Weighted clusters for a compass–Heisenberg-type model on the Cairo pentagonal lattice, K = (−1, −1, −1), J = −0.1

Spins 1/2 with Pauli matrices σ = (X, Y, Z) sit on the infinite Cairo pentagonal lattice (the dual of the tiling 3².4.3.4). Its 2D cell has six sites (A1, A2, B1 to B4), and B3(0,−1) is B3 shifted by (0,−1) cells. Each cell's ten bonds form three symmetry classes:
class 1, K₁ = −1: x-bonds A1–B1, A1–B2, A2–B3(0,−1), A2–B4 (making three-site paths)
class 2, K₂ = −1: y-bonds A1–B3, A1–B4(−1,0); z-bonds A2–B1(1,−1), A2–B2 (making three-site paths)
class 3, K₃ = −1: x-bonds B1–B2(0,1), B3–B4 (making dimers)
H = Σ K σᵞᵢσᵞⱼ + J Σ σᵢ·σⱼ counts each bond once, with J = −0.1. Here γ is the bond's own axis. Bound the ground-state energy per site, e.

Bounds are rounded outwards (lower ones down, upper ones up). Unless stated otherwise, gaps and percentages come from the printed numbers.

Let k₁, k₂, k₃ be the means of ⟨σᵞσᵞ⟩ over each class and c₁, c₂, c₃ those of ⟨σ·σ⟩ over each class. Then e = −(2/3)k₁ − (2/3)k₂ − (1/3)k₃ − (1/15)c₁ − (1/15)c₂ − (1/30)c₃. A symmetry that permutes the bonds' axes permutes X, Y and Z with them, by a rotation that includes time reversal if the permutation is odd. One bond is diagonal in Bell states, with levels 1.3, 0.9, −1.1, −1.1. Term by term, e ≥ −(5/3) × 1.1 > −1.8334.

Any state bounds e from above. These repeat a unit along the given cell vectors, perhaps with commuting or disjoint gates on top, so that interval arithmetic can evaluate them on the infinite lattice.
optimized unit | repeated by | e ≤
six unentangled spins | (1,0) (0,1) | −1.1666
six spins with 10 commuting gates exp(−iθSᶻSᶻ), one a bond, in local axes | (1,0) (0,1) | −1.2418
one 12-site cluster | (2,0) (0,1) | −1.2232
one 12-site cluster joined by three 4-site gates | (2,0) (0,1) | −1.2430

For Anderson's cluster bound, spread one cell's total couplings, −4 for k₁, −4 for k₂, −2 for k₃, −0.4 for c₁, −0.4 for c₂ and −0.2 for c₃, over the matching terms in a cluster, to make an operator W. Averaged over its symmetry copies, ⟨W⟩ = 6e in the ground state, so e ≥ λ/6 for its lowest eigenvalue λ. The weights can be tuned, and other terms added with weights that cancel over equivalent places, since neither changes that average. These are five of 35 clusters tried with tuned weights, each the best trade-off of bound and simplicity in its size range, except IV, picked as a weaker contrast:
I, a pentagon with one of its seven neighbours: A1, B2, A2, B4, B3, B1(1,−1)
II, a pentagon with three of its seven neighbours: A1, B2, A2, B4, B3, B1(0,−1), A1(1,0), B1(1,−1)
III, a pentagon with six of its seven neighbours: A1, B2, A2, B4, B3, B1(0,−1), A1(1,0), A2(0,1), B1(1,−1), B1, B4(−1,0)
IV, A1 with its four neighbours and six further sites: A1, B1, B2, B3, B4(−1,0), B1(0,−1), B2(0,1), A2(−1,0), A2(0,1), B4, B3(−1,0)
V, A1 with its four neighbours and eight further sites: A1, B1, B2, B3, B4(−1,0), B1(0,−1), B2(0,1), A2(−1,0), A2(0,1), B4, B3(−1,0), A2, A2(−1,1)

The table has certified lower bounds on e, with the number of free weights in brackets. The gap is from a row's best bound to the best trial state's energy, relative to that energy's magnitude, 1.2430.
cluster | sites | bonds by class | equal weights | tuned weights | added pair terms | added four-site terms | gap | seconds
I | 6 | 2+3+1 | −1.3067 | −1.2904 (6) | −1.2711 (15) | none free | 2.3% | 0.1
II | 8 | 2+4+2 | −1.2784 | −1.2580 (10) | −1.2470 (41) | not run | 0.32% | 0.9
III | 11 | 4+5+2 | −1.2949 | −1.2501 (16) | −1.2444 (92) | not run | 0.11% | 45
IV | 11 | 4+4+4 | −1.3066 | −1.2861 (6) | −1.2460 (30) | not run | 0.24% | 4
V | 13 | 6+6+4 | −1.2882 | −1.2518 (10) | −1.2441 (47) | not run | 0.088% | 61
On V, tuned weights close 81% of the gap from −1.2882 and added pair terms 17%.

Number the sites of II from 1 to 8. Each row's terms share its weight evenly.
for | terms | equal weight | mean in a ground state of that W | tuned weight
k₁ | 1–2 | −2 | 0.920 | −0.9
k₁ | 3–4 | −2 | 0.818 | −3.1
k₂ | 1–5 | −1 | 0.327 | −0.8
k₂ | 2–3 | −1 | 0.230 | −1.1
k₂ | 3–8 | −1 | 0.499 | −0.8
k₂ | 4–7 | −1 | 0.395 | −1.3
k₃ | 2–6 | −1 | 0.963 | −0.3
k₃ | 4–5 | −1 | 0.849 | −1.7
c₁ | 1–2 | −0.2 | 0.928 | −0.1
c₁ | 3–4 | −0.2 | 0.840 | −0.3
c₂ | 1–5 | −0.1 | 0.998 | 0.3
c₂ | 2–3 | −0.1 | 0.907 | −0.5
c₂ | 3–8 | −0.1 | 0.996 | −0.2
c₂ | 4–7 | −0.1 | 0.998 | 0
c₃ | 2–6 | −0.1 | 0.991 | 0
c₃ | 4–5 | −0.1 | 0.877 | −0.2
Equal weights let k₂ be 0.230 on 2–3 but 0.499 on the equivalent 3–8. Tuning gives these two terms the weights −1.1 and −0.80, and both means become 0.312 in a mixture of the tuned W's lowest states. With these rounded weights, interval Cholesky factorization proves W ≥ −7.5486, so e ≥ −1.2581. The table's −1.2580 comes from a separate certificate, with the weights tuned to seven decimals.

That optimum still tells apart operators that the lattice makes equivalent. Added terms equalize the sets (a), (b) and (c) in turn, each the best of up to four tried, using six of the 31 further free weights.
set | added terms | mean just before its turn | weight
(a) | X₁X₅ | 0.978 | 0.39
(a) | X₂X₃ | 0.904 | −0.501
(a) | X₃X₈ | 0.902 | −0.335
(a) | X₄X₇ | 0.973 | 0.446
(b) | X₁X₆ | 0.905 | 0.918
(b) | X₃X₅ | 0.869 | −0.456
(b) | X₇X₈ | 0.827 | −0.462
(c) | X₅X₆ | 0.925 | 0.275
(c) | X₅X₈ | 0.872 | −0.275
The 16 earlier weights are now −1.459, −2.541, −0.46, −1.478, −1.105, −0.957, −1.069, −0.931, −0.138, −0.262, 0.139, −0.544, 0.261, −0.256, −0.2, 0. With this rounding, W ≥ −7.4878, so e ≥ −1.2480, a gain of 0.0101. With unrounded weights, the three steps bring 53.4%, 34.5% and 12.1% of the gain. The table's −1.2470 comes from a separate certificate, with all 41 free weights tuned to seven decimals.

The best lower bound is the table's entry for V with added pair terms, whose certificate isn't printed. So −1.2441 ≤ e ≤ −1.2430. Diagonalizing 12 sites with periods (1,1) (1,−1) gives an uncertified −1.2435.

Retuning cluster III, without added terms, at other values of J gives these bounds, beside some of its uncertified means:
J | e ≥ | c₁ | c₂ | c₃
−0.7 | −2.2195 | 0.97 | 0.99 | 0.98
−0.5 | −1.8927 | 0.96 | 0.99 | 0.98
−0.3 | −1.5686 | 0.95 | 0.99 | 0.96
0.1 | −1.0315 | 0.89 | −0.43 | 0.91
0.3 | −0.9206 | 0.94 | −0.66 | 0.95
0.7 | −1.1228 | −1.45 | −0.37 | −1.48
Used as a trial state at another J, the original ground state has energy e + ((2/3)c₁ + (2/3)c₂ + (1/3)c₃)(J + 0.1), which can't be below that row's bound. Since e ≤ −1.2430, J = 0.1 gives (2/3)c₁ + (2/3)c₂ + (1/3)c₃ ≥ (−1.0315 + 1.2430)/0.2 ≥ 1.057 and J = −0.5 gives (2/3)c₁ + (2/3)c₂ + (1/3)c₃ ≤ (−1.8927 + 1.2430)/(−0.4) ≤ 1.625.